Barta's bound for the Heisenberg model on a 15-site fragment of the simple cubic lattice

For 15 spins 1/2, H = Σ Sᵢ·Sⱼ over 24 bonds: 1–2, 1–3, 1–5, 2–4, 2–6, 3–4, 3–8, 4–9, 5–6, 5–8, 6–9, 7–8, 7–10, 7–12, 8–9, 8–11, 8–13, 10–11, 10–14, 11–15, 12–13, 12–14, 13–15, 14–15. Bound the lowest energy E with total Sᶻ = 1/2, and the step from E to the lowest energy with Sᶻ = 3/2.

Bounds are rounded outwards (lower ones down, upper ones up) unless marked “about”. Errors and the step's range come from the printed bounds.

Rotating the sublattice {1,4,6,8,10,12,15} by π about z (Marshall) makes every exchange element −1/2, so E ≥ min Hψ/ψ for any ψ > 0 on the 6435 configurations with 7 spins down. By Lieb–Mattis the ground state has spin (8 − 7)/2 = 1/2, so E is its energy. If a counts antiparallel bonds, ψ = 1 has Hψ/ψ = 6 − a. As a is at most 24 and averages 24×2×7×8/(15×14) = 64/5, −18 ≤ E ≤ −6.800.

Take ψ = tᵃ with t = 1.26. Exchanging an antiparallel bond's spins adds −½t^(the change in a) to the diagonal energy. The worst configuration at each a:
a | configurations | down spins of the worst | Hψ/ψ
24 | 1 | {1,4,6,8,10,12,15} | −6 − ½(18t⁻⁴ + 6t⁻⁷) ≥ −10.166
21 | 10 | {1,4,6,7,11,13,14} | −4.5 − ½(3t⁻¹ + 6t⁻² + 12t⁻⁴) ≥ −9.961
20 | 30 | {1,4,6,8,11,12,14} | −4 − ½(6 + 2t⁻³ + 9t⁻⁴ + 3t⁻⁵) ≥ −9.758
19 | 30 | {2,3,5,9,11,12,14} | −3.5 − ½(2t² + 2 + 2t⁻² + 4t⁻³ + 9t⁻⁴) ≥ −9.503
18 | 62 | {1,4,6,7,8,11,12} | −3 − ½(3t² + 2 + t⁻¹ + 3t⁻³ + 9t⁻⁴) ≥ −9.314
17 | 180 | {1,4,6,10,11,12,13} | −2.5 − ½(2t³ + 6 + 6t⁻² + 3t⁻⁴) ≥ −9.986
16 | 411 | {2,3,5,7,8,11,14} | −2 − ½(2t⁵ + 4 + 8t⁻² + 2t⁻⁴) ≥ −10.093
15 | 682 | {1,3,4,6,10,11,12} | −1.5 − ½(t⁵ + t³ + t² + 5 + 6t⁻² + t⁻⁴) ≥ −9.470
14 | 930 | {2,3,5,7,8,11,12} | −1 − ½(t⁵ + t³ + 3t² + 4 + 4t⁻² + t⁻⁴) ≥ −9.428
13 | 1230 | {1,2,4,10,11,12,13} | −0.5 − ½(t⁴ + 2t³ + 2t² + 8) ≥ −9.349
12 | 982 | {2,3,5,7,8,10,11} | −½(2t⁵ + 3t⁴ + 2 + 4t⁻² + t⁻⁴) ≥ −9.415
11 | 948 | {1,2,4,7,10,11,12} | 0.5 − ½(t⁵ + t⁴ + t³ + 5t² + 3) ≥ −8.818
10 | 510 | {3,4,5,7,8,10,11} | 1 − ½(t⁵ + 3t⁴ + t³ + 3t² + 2) ≥ −8.751
9 | 308 | {1,2,3,4,10,12,14} | 1.5 − ½(t⁷ + 4t⁴ + 2t² + 2) ≥ −8.650
8 | 63 | {1,3,5,7,8,10,11} | 2 − ½(2t⁵ + 6t⁴) ≥ −8.738
7 | 42 | {1…6,10} | 2.5 − ½(2t⁵ + 2t² + 3) ≥ −3.764
6 | 14 | {1…5,8,9} | 3 − ½(3t³ + 3) ≥ −1.501
3 | 2 | {1…6,9} | 4.5 − ½(3t³) ≥ 1.499
So E ≥ −10.166. Raising t worsens the row a = 16, and lowering it a = 24. Numerically, those values of a hold 16% and 12% of the true state's weight.

For comparison, H is the sum of the stars of 3 and 6 bonds around {1,4,6,8,10,12,15}, with the minima −(3 + 2)/4 and −(6 + 2)/4, so E ≥ −6×1.25 − 2 = −9.5.

The eigenvector certifies −8.96707 ≤ E ≤ −8.96706. Barta's and Rayleigh's bounds, each optimized, with parameters counted after symmetry and errors relative to that upper end:
  tᵃ (1 parameter): −10.118 (13%) and −8.567 (4.5%)
  a factor per bond and site (6 parameters): −9.501 (6.0%) and −8.669 (3.3%)
  + pairs at distance 2 (11 parameters): −9.439 (5.3%) and −8.808 (1.8%)
  + all pairs (14 parameters): −9.372 (4.5%) and −8.914 (0.59%)
Rayleigh's best t is about 1.365, and at its unrounded value Barta's bound is about −13.2.

With 6 spins down, such functions give [−8.547, −8.077]. So by them alone the step lies between −8.547 + 8.914 = 0.367 and −8.077 + 9.372 = 1.295. That sector's eigenvector certifies [−8.10875, −8.10874], and the two eigenvectors narrow the difference to [0.85831, 0.85833].